Free energy of a sixteen-vertex model on the square lattice

Each edge of the infinite square lattice is empty (0) or carries a bond (1). A vertex has Boltzmann weight 1 with no bond or three bonds; 2 with two bonds in line or two bonds at a right angle; and is otherwise forbidden. Bound κ = lim Z^(1/N), where Z sums these weights on a rectangle of N vertices, with the outgoing edges free. The free energy per vertex is −kT ln κ.

Bounds are rounded outwards (lower ones down, upper ones up), and the gaps between them come from the printed numbers.

Let λₙ and μₙ be the growth factors of Z per row on an open strip and on a cylinder, with rows of n vertices. Building Z column by column instead uses a matrix S that is symmetric, because the weights are mirror symmetric. Rayleigh's principle for S, with half of a strip as trial vector, gives κ^(n−m) ≥ λₙ/λₘ for even m < n, and tr Sⁿ gives κⁿ ≤ μₙ for even n (Calkin–Wilf).

Each growth factor is the top eigenvalue of a transfer matrix T, in which a row stands for the n edges that lead to the next. Rows equivalent under spatial symmetry form one class. Entry (i, j) sums the weights of all rows of class j that can follow one of class i. Rows that are forbidden, or that nothing can follow, are left out.

With no vertices a row is one free edge, so λ₀ = 2.
Strip of 1, on 0, 1: T = [3 5; 5 4], so λ₁ = (7 + √101)/2 ≈ 8.5249.
Strip of 2, on 00, 01, 11: T = [5 16 13; 8 18 9; 13 18 10] has the characteristic factor x³ − 33x² − 139x + 488, so λ₂ ≈ 36.446.
Cylinder of 2, joined both ways round, on 00, 01, 11: T = [5 4 9; 2 11 4; 9 8 6] has the characteristic factor x³ − 22x² + 30x + 481, so μ₂ ≈ 19.114.
Strip of 3, on 000, 001, 010, 011, 101, 111: T = [9 28 12 40 22 33; 14 29 20 49 12 25; 12 40 6 22 33 20; 20 49 11 33 25 23; 22 24 33 50 11 13; 33 50 20 46 13 24] maps (43, 44, 39, 47, 44, 54) to (6717, 6839, 6076, 7338, 6825, 8429), so 6825/44 ≤ λ₃ ≤ 6717/43. Numerically, λ₃ ≈ 155.82.
Cylinder of 3, on 000, 001, 011, 111: T = [9 12 42 13; 4 30 25 12; 14 25 31 9; 13 36 27 14] maps (20, 18, 20, 23) to (1535, 1396, 1557, 1770), so 1535/20 ≤ μ₃ ≤ 1557/20. Numerically, μ₃ ≈ 77.466.
Strip of 4, on 0000, 0001, 0010, 0011, 0101, 0110, 0111, 1001, 1011, 1111: T = [17 52 40 68 64 32 104 40 108 85; 26 51 66 84 74 52 121 18 78 61; 20 66 40 67 66 20 67 54 111 56; 34 84 67 104 62 36 96 46 93 63; 32 74 66 62 99 31 71 32 86 28; 32 104 40 72 62 17 60 85 112 53; 52 121 67 96 71 30 84 61 91 55; 40 36 108 92 64 85 122 13 40 53; 54 78 111 93 86 56 91 20 80 35; 85 122 112 126 56 53 110 53 70 58] maps (38, 39, 35, 42, 35, 39, 44, 40, 42, 51) to (25465, 25864, 23264, 28038, 23134, 25976, 29490, 26394, 28028, 34085), so 26394/40 ≤ λ₄ ≤ 29490/44. Numerically, λ₄ ≈ 666.20.
Cylinder of 4, on 0000, 0001, 0011, 0101, 0111, 1111: T = [17 32 96 40 88 49; 8 70 64 30 101 28; 24 64 106 28 84 33; 20 60 56 57 74 8; 22 101 84 37 90 22; 49 112 132 16 88 34] maps (35, 32, 36, 28, 37, 46) to (11705, 10689, 12114, 9338, 12404, 15319), so 15319/46 ≤ μ₄ ≤ 12114/36. Numerically, μ₄ ≈ 334.90.

Each eigenvalue lies between a Rayleigh quotient and the largest ratio (Tv)ᵢ/vᵢ of a positive vector (Collatz–Wielandt), and what follows uses those enclosures unrounded, or the exact values. The table skips some odd n, takes the best m, and gives the least gap so far in ln κ over the estimated entropy, Δ ≈ 0.967 per vertex.
n | m | κ ≥ | κ ≤ | gap/Δ | time
1 | 0 | 4.2624 | – | – | <0.01 s
2 | 0 | 4.2688 | 4.3720 | 2.5% | <0.01 s
3 | 2 | 4.2752 | – | 2.3% | <0.01 s
4 | 2 | 4.2753 | 4.2779 | 0.063% | <0.01 s
5 | 4 | 4.2754 | – | 0.060% | <0.01 s
6 | 4 | 4.275469 | 4.275569 | 0.0024% | <0.01 s
8 | 6 | 4.2754713 | 4.2754764 | 0.00012% | <0.01 s
10 | 8 | 4.27547137 | 4.27547166 | 7.0×10⁻⁶% | 0.01 s
12 | 10 | 4.275471370 | 4.275471389 | 4.6×10⁻⁷% | 0.04 s

Parity matters here: λ₄/λ₃ = 4.27547198 exceeds κ and μ₃^(1/3) = 4.263 is below κ.

Altogether 1.4528943582 ≤ ln κ ≤ 1.4528943628. With all weights raised to the powers 1 ∓ 0.0002, μ₁₂ gives κ ≤ 4.275055529 and κ ≤ 4.275887307. As ln κ is convex in that power, chords to κ ≥ 4.275471370 bound its slope, the mean log weight per vertex: 0.486333 ≤ ⟨ln w⟩ ≤ 0.486399. So the entropy has 0.966495 ≤ ln κ − ⟨ln w⟩ ≤ 0.966562.